Ising model on the Lieb lattice, with J₁, J₂, Y and h

The infinite Lieb lattice consists of the integer points (x, y) with no odd coordinate (type A) or one (type B), with metric R² = x² + y². Each site has a spin σ = ±1, and H = Σ J σᵢσⱼ + Σ Y σᵢσⱼσₖσₗ − Σ h σᵢ, counting each pair once, with couplings labelled by symmetry class. Y acts on every image of the 4-site cluster (−1,0), (0,0), (1,0), (0,1) (4/3 per site).

class | R² | example | pairs per site
1 | 1 | (0,0) to (1,0), A–B | 4/3
2 | 2 | (1,0) to (0,1), B–B | 4/3

Bound the ground-state energy per site, E₀, for (J₁, J₂, Y, h) = (3, 1, −1, 1), (−10, 4, 1, 1) and (−3, 2, −1, 3).

With spatial averages M = ⟨σ⟩, C = ⟨σᵢσⱼ⟩ and U = ⟨σᵢσⱼσₖσₗ⟩, the energy per site is E = (4/3)J₁C₁ + (4/3)J₂C₂ + (4/3)YU − (1/3)hM_A − (2/3)hM_B. An inequality that holds in every state of a small cluster can be averaged over all the cluster's symmetry images. That makes it a linear constraint on these moments in any configuration, periodic or not. Below, a, b, c, … are the values on a cluster's sites, in order, and brackets give the classes of their pairs. Each step adds a constraint that the last optimum violates, and minimizes E again. The steps were picked from a wider search, with the final certificate known.

For (3, 1, −1, 1), E = −(1/3)M_A − (2/3)M_B + 4C₁ + (4/3)C₂ − (4/3)U. Term by term, E ≥ −23/3 at the moments (M_A, M_B, C₁, C₂, U) = (1, 1, −1, −1, 1).
On the pair a (0,0), b (1,0) [types AB; in class 1], L₁ = ⟨(1−a)(1−b)⟩ = 1 − M_A − M_B + C₁ ≥ 0. It was −2 at the last optimum; now linear programming gives E ≥ −7 at (−1, 1, −1, −1, 1).
On (1,0), (0,1) [types BB; in class 2], L₂ = ⟨(1−a)(1−b)⟩ = 1 − 2M_B + C₂ ≥ 0. It was −2; now E ≥ −20/3 at (0, 0, −1, −1, 1).
On the right triangle a (0,0), b (1,0), c (0,1) [types ABB; ab, ac in class 1; bc in 2], ⟨(a+b+c)²⟩ = 3 + 4C₁ + 2C₂ ≥ 1, as the sum is odd, so L₃ = 1 + 2C₁ + C₂ ≥ 0. It was −2; now E ≥ −13/3 at (−1, 1, −1, 1, 1).
On a (−1,0), b (0,0), c (1,0), d (0,1) [types BABB], add these lines, whose means follow the arrows:
  ab + bc → 2C₁
  −(ad + cd) → −2C₂
  −2abcd → −2U
Over 2⁴ states the least sum is −2, so L₄ = 1 + C₁ − C₂ − U ≥ 0. It was −2; now E ≥ −31/9 at (1/3, 1/3, −1/3, −1/3, 1).
On the sites of L₄, add:
  −2b → −2M_A
  −2(a + c + d) → −6M_B
  2bd + ab + bc → 4C₁
  ad + cd → 2C₂
  −2abcd → −2U
Over 2⁴ states the least sum is −4, so L₅ = 2 − M_A − 3M_B + 2C₁ + C₂ − U ≥ 0. It was −4/3; now E ≥ −29/9 at (1, −1/3, −1/3, −1/3, 1).
On the centred square a (0,−1), b (−1,0), c (0,0), d (1,0), e (0,1) [types BBABB], add:
  ab + ad + be + de → 4C₂
  −2(abcd + abce + acde + bcde) → −8U
Over 2⁵ states the least sum is −4, so L₆ = 1 + C₂ − 2U ≥ 0. It was −4/3; now E ≥ −17/6 at (1/2, 0, −1/2, 0, 1/2).
On the sites of L₆, add:
  −8c → −8M_A
  −4(a + b + d + e) → −16M_B
  4(ac + bc + cd + ce) → 16C₁
  ab + ad + be + de → 4C₂
  −2(abcd + abce + acde + bcde) → −8U
Over 2⁵ states the least sum is −12, so L₇ = 3 − 2M_A − 4M_B + 4C₁ + C₂ − 2U ≥ 0. It was −1; now E ≥ −8/3 at (1, −1/2, −1/2, 0, 1/2).
The certificate is E + 8/3 = (17/12)L₃ + (1/2)L₄ + (1/4)L₆ + (1/6)L₇, in which no term is negative. From above, a search of periodic cells suggests σ = −1 only at (1,0), (0,1), (1,2), with periods (2,2), (2,−2) (6-site √2×√2 cell). Per cell 6 of 8 and 4 of 8 pairs are antiparallel, which matches the optimum, so E₀ = −8/3.
Relative to the ordering energy (a uniformly random configuration’s energy minus this one’s), 8/3, the gap went 188%, 163%, 150%, 63%, 29%, 21%, 6.3%, 0, and dropping one constraint reopens it to 88% (L₃), 38% (L₄), 13% (L₆) or 6.3% (L₇). For general couplings the multipliers are (6J₁ + 4J₂ + 2Y − 3h)/12 on L₃, (2J₁ − 4J₂ − 2Y − h)/6 on L₄, (4J₂ − 2J₁ − 6Y − h)/12 on L₆, h/6 on L₇ and 0 on (1 − M_A). Varying h alone, the proof holds for 0 ≤ h ≤ 4. Above 4 the structure is beaten by σ = −1 on type A and σ = +1 on type B, with moments (−1, 1, −1, 1, −1).

For (−10, 4, 1, 1), E = −(1/3)M_A − (2/3)M_B − (40/3)C₁ + (16/3)C₂ + (4/3)U. With L₁ to L₇, E ≥ −61/3 at (1, 0, 1, −1, −1).
On the sites of L₁, L₈ = ⟨(1−a)(1+b)⟩ = 1 − M_A + M_B − C₁ ≥ 0. It was −1; now E ≥ −20 at (0, 0, 1, −1, −1).
On the sites of L₃, (b+c−a)² ≥ 1 gives L₉ = 1 − 2C₁ + C₂ ≥ 0. It was −2; now E ≥ −31/3 at (1, 1, 1, 1, −1).
On the sites of L₄, add:
  −(ab + bc) → −2C₁
  −(ad + cd) → −2C₂
  2abcd → 2U
Over 2⁴ states the least sum is −2, so L₁₀ = 1 − C₁ − C₂ + U ≥ 0. It was −2; now E ≥ −73/9 at (1, 1/3, 1/3, −1/3, −1).
On the sites of L₆, add:
  ab + ad + be + de → 4C₂
  2(abcd + abce + acde + bcde) → 8U
Over 2⁵ states the least sum is −4, so L₁₁ = 1 + C₂ + 2U ≥ 0. It was −4/3; now E ≥ −8 at (1, 1/2, 1/2, 0, −1/2).
The certificate is E + 8 = (1/3)L₂ + (73/12)L₉ + (7/6)L₁₀ + (1/12)L₁₁ + (1/3)(1 − M_A). Take σ = −1 only at (1,0), with periods (2,2), (2,−2) (6-site √2×√2 cell). Per cell 2 of 8 and 4 of 8 pairs are antiparallel, which matches the optimum, so E₀ = −8.
Relative to the ordering energy, 8, the gap went 154%, 150%, 29%, 1.4%, 0, and dropping one constraint reopens it to 2.1% (L₂), 133% (L₉), 29% (L₁₀) or 1.4% (L₁₁). As C₂ = (1/4)L₉ − (1/2)L₁₀ + (1/4)L₁₁, any configuration within ε of E₀ has −(3/7)ε ≤ C₂ ≤ 3ε.

For (−3, 2, −1, 3), E = −M_A − 2M_B − 4C₁ + (8/3)C₂ − (4/3)U. With L₁ to L₁₁, E ≥ −17/3 at (1, 1, 1, 1, 1).
The certificate is E + 17/3 = L₂ + (2/3)L₆ + L₉ + (1 − M_A) + 2(1 − C₁). Take σ = +1 everywhere. Per cell 0 of 4 and 0 of 4 pairs are antiparallel, which matches the optimum, so E₀ = −17/3.
Relative to the ordering energy, 17/3, dropping one constraint reopens the gap to 18% (L₉). Dropping just L₂ or L₆ costs nothing. For general couplings the multipliers are h/3 on L₂, −2Y/3 on L₆, (4J₂ + 2Y − h)/3 on L₉, h/3 on (1 − M_A) and (2h − 4J₁ − 8J₂ − 4Y)/3 on (1 − C₁). Varying Y alone, the proof holds for −5/2 ≤ Y ≤ 0.

The searches whose results were kept took 0.3 s.